Three qubits on a chain with XY exchange, and one mode with bond coupling

With Pauli matrices X, Y, Z and an untruncated oscillator a, in units of a's quantum,
H = 0.25(Z₁ + Z₂ + Z₃) + 0.25(X₁X₂ + Y₁Y₂ + X₂X₃ + Y₂Y₃) + a†a + 0.5(X₁X₂ + Y₁Y₂ − X₂X₃ − Y₂Y₃)(a + a†).
Bound the ground energy E from below, by sums of squares and by constraints on the ground state's moments.

Bounds are rounded outwards (lower ones down, upper ones up). Gaps and percentages come from the printed numbers, unless stated otherwise.

H is real and commutes with Z₁Z₂Z₃ and the relabelling (3 → 1, 1 → 3, a → −a). A Ritz state with up to 16 quanta gives E ≤ −2.32657, which is S ≈ 1.37 below the uncoupled level at −0.957. Dropping the square A†A with A = 0.5(X₁X₂ + Y₁Y₂ − X₂X₃ − Y₂Y₃) + a leaves −1 + 0.25(Z₁ + Z₂ + Z₃) + 0.25(X₁X₂ + Y₁Y₂ + X₂X₃ + Y₂Y₃) + 0.5(Z₁Z₂ + X₁X₃ + Y₁Y₃ + Z₂Z₃), so E ≥ −2.4748, a gap of 0.11 S.

Any other squares A†A may be dropped too, if what remains acts on the qubits alone. Letting A combine a, a† and qubit operators of the same symmetry gives −2.3598, closing 78% of that gap. Further terms in A, the best pair first, with the runners-up in brackets:
X₁X₃a and X₁X₃a†: −2.3470, 86% closed (in their place, the pair with Y₁Y₃a would reach about −2.3470 and that with X₁Z₂X₃a −2.3470).
(X₁X₂a + X₂X₃a) and (X₁X₂a† + X₂X₃a†): −2.3425, 89% closed (in their place, the pair with (Y₁Y₂Z₃a + Z₁Y₂Y₃a) would reach about −2.3425 and that with Z₂a −2.3429).
(i(Y₁X₂Z₃a + Z₁X₂Y₃a)) and (i(Y₁X₂Z₃a† + Z₁X₂Y₃a†)): −2.3298, 98% closed (in their place, the pair with (i(X₁Y₂a + Y₂X₃a)) would reach about −2.3339 and that with Z₂a −2.3397).

Pruned and rounded, such a certificate is H = R + Σ Qᵢⱼvᵢ†vⱼ, with Q positive semidefinite and given by its lower triangle:
v = (X₁X₂ − X₂X₃, Y₁Y₂ − Y₂Y₃, Z₁Z₂ − Z₂Z₃, i(X₁Z₂Y₃ − Y₁Z₂X₃), a, a†),
Q = [0.256; 0.255, 0.256; −0.018, −0.018, 0.076; 0.071, 0.071, −0.082, 0.101; 0.476, 0.476, 0.045, 0.052, 0.972; 0.024, 0.024, −0.045, 0.052, 0, 0.028].
Expanding reproduces H's terms with oscillators, here up to adjoints and relabelling:
X₁X₂a: 0.476 + 0.024 = 0.5
Y₁Y₂a: 0.476 + 0.024 = 0.5
a†a: 0.972 + 0.028 = 1
Z₁Z₂a: 0.045 − 0.045 = 0
iX₁Z₂Y₃a: −0.052 + 0.052 = 0
What remains is R = −1.406 + 0.25(Z₁ + Z₂ + Z₃) + 0.072(X₁X₂ + Y₁Y₂ + X₂X₃ + Y₂Y₃) + 0.51(Z₁Z₂ + Z₂Z₃) + 0.184(X₁X₃ + Y₁Y₃) + 0.354Z₁Z₃, whose lowest eigenvalue gives E ≥ −2.379. This short version closes 65% of the first gap.

Allowing every A that is linear in the oscillator is the same as minimizing ⟨H⟩ over moments of degree 2 with all ⟨A†A⟩ ≥ 0, and gives −2.3298. An eigenstate also has ⟨[H, O]⟩ = 0, which that optimum violates. Of the most violated cases, these four gain most, with shares from unrounded bounds:
[H, Z₁Z₂a] = 0.5(X₁X₂ + Y₁Y₂) − 0.5i(Z₁X₂Y₃ − Z₁Y₂X₃) − Z₁Z₂a + 0.5i(Z₁X₂Y₃a − Z₁Y₂X₃a) − i(Z₁X₂Y₃a² + Z₁X₂Y₃a†a − Z₁Y₂X₃a² − Z₁Y₂X₃a†a) has the mean 0.14. Imposed alone, it closes 24% of what is left.
[H, Z₁a] = 0.5i(X₁Y₂ − Y₁X₂) + 0.5(Z₁X₂X₃ + Z₁Y₂Y₃) − Z₁a + 0.5i(X₁Y₂a − Y₁X₂a) + i(X₁Y₂a² + X₁Y₂a†a − Y₁X₂a² − Y₁X₂a†a) has the mean −0.14. Imposed alone, it closes 24% of what is left.
[H, iX₁Y₃a] = 0.5i(X₁Y₂ − X₂Y₃) + 0.5(X₁X₂Z₃ + Z₁Y₂Y₃) + 0.5(X₁X₃a − Y₁Y₃a) − iX₁Y₃a − 0.5(X₁X₂Z₃a − Z₁Y₂Y₃a) + X₁X₂Z₃a² + X₁X₂Z₃a†a + Z₁Y₂Y₃a² + Z₁Y₂Y₃a†a has the mean 0.14. Imposed alone, it closes 8.6% of what is left.
[H, iX₁Z₂Y₃a] = 0.5(X₁X₂ + Y₂Y₃) + 0.5i(X₁Y₂Z₃ − Z₁X₂Y₃) − 0.5(X₁X₂a − Y₂Y₃a) + 0.5(X₁Z₂X₃a − Y₁Z₂Y₃a) − iX₁Z₂Y₃a + X₁X₂a² + X₁X₂a†a + Y₂Y₃a² + Y₂Y₃a†a has the mean −0.14. Imposed alone, it closes 8.6% of what is left.
A ground state has ⟨O†[H, O]⟩ ≥ 0 as well, since O cannot lower its energy. One case limits the fourth moment:
O = a²: ⟨X₁X₂a†²a + Y₁Y₂a†²a − X₂X₃a†²a − Y₂Y₃a†²a + 2a†²a²⟩ ≤ 0.

In the table O runs over the products whose commutator fits the degree, and ⟨Oᵢ†[H, Oⱼ]⟩ is a positive matrix. A row keeps the bound from a subset of its constraints if that came out higher.
constraints | moments | lower bound | gap/S | time
degree 2: squares | 59 | −2.3298 | 0.0024 | 10 ms
and [H, O] | 59 | −2.3289 | 0.0017 | 10 ms
and O†[H, O] | 59 | −2.3289 | 0.0017 | 60 ms
degree 4: squares alone | 137 | −2.3297 | 0.0023 | 80 ms
and O†[H, O] for O = a² | 137 | −2.3286 | 0.0015 | 60 ms
and [H, O] | 137 | −2.32709 | 3.8e-4 | 60 ms
and O†[H, O] | 137 | −2.32709* | 3.8e-4 | 1 s
*Proved, but the solver was too inaccurate to tell whether these constraints give more.
Squares of degree 4 alone gain nothing beyond numerical accuracy, as their quartic terms cannot cancel. The solver's residuals are bounded with the ground state's ‖aᵏψ‖ ≤ 2ᵏ, which follows from taking those powers for O. Maximizing ⟨H⟩ under the last row's constraints gives E ≤ −2.3199 with no trial state.

With ⟨H⟩ held below the Ritz bound, the sixth row encloses these moments of the equal mixture of ground states:
moment | first row's optimum (uncertified) | proved
⟨Z₁⟩ | −0.540 | [−0.516, −0.509]
⟨Z₂⟩ | 0.079 | [0.01, 0.04]
⟨X₁X₂⟩ | −0.159 | [−0.160, −0.154]
⟨Y₁Y₂⟩ | −0.159 | [−0.160, −0.154]
⟨X₁X₂a⟩ | −0.950 | [−0.948, −0.941]
⟨Y₁Y₂a⟩ | −0.950 | [−0.948, −0.941]
⟨a²⟩ | 1.900 | [1.88, 1.90]
⟨a†a⟩ | 1.880 | [1.85, 1.87]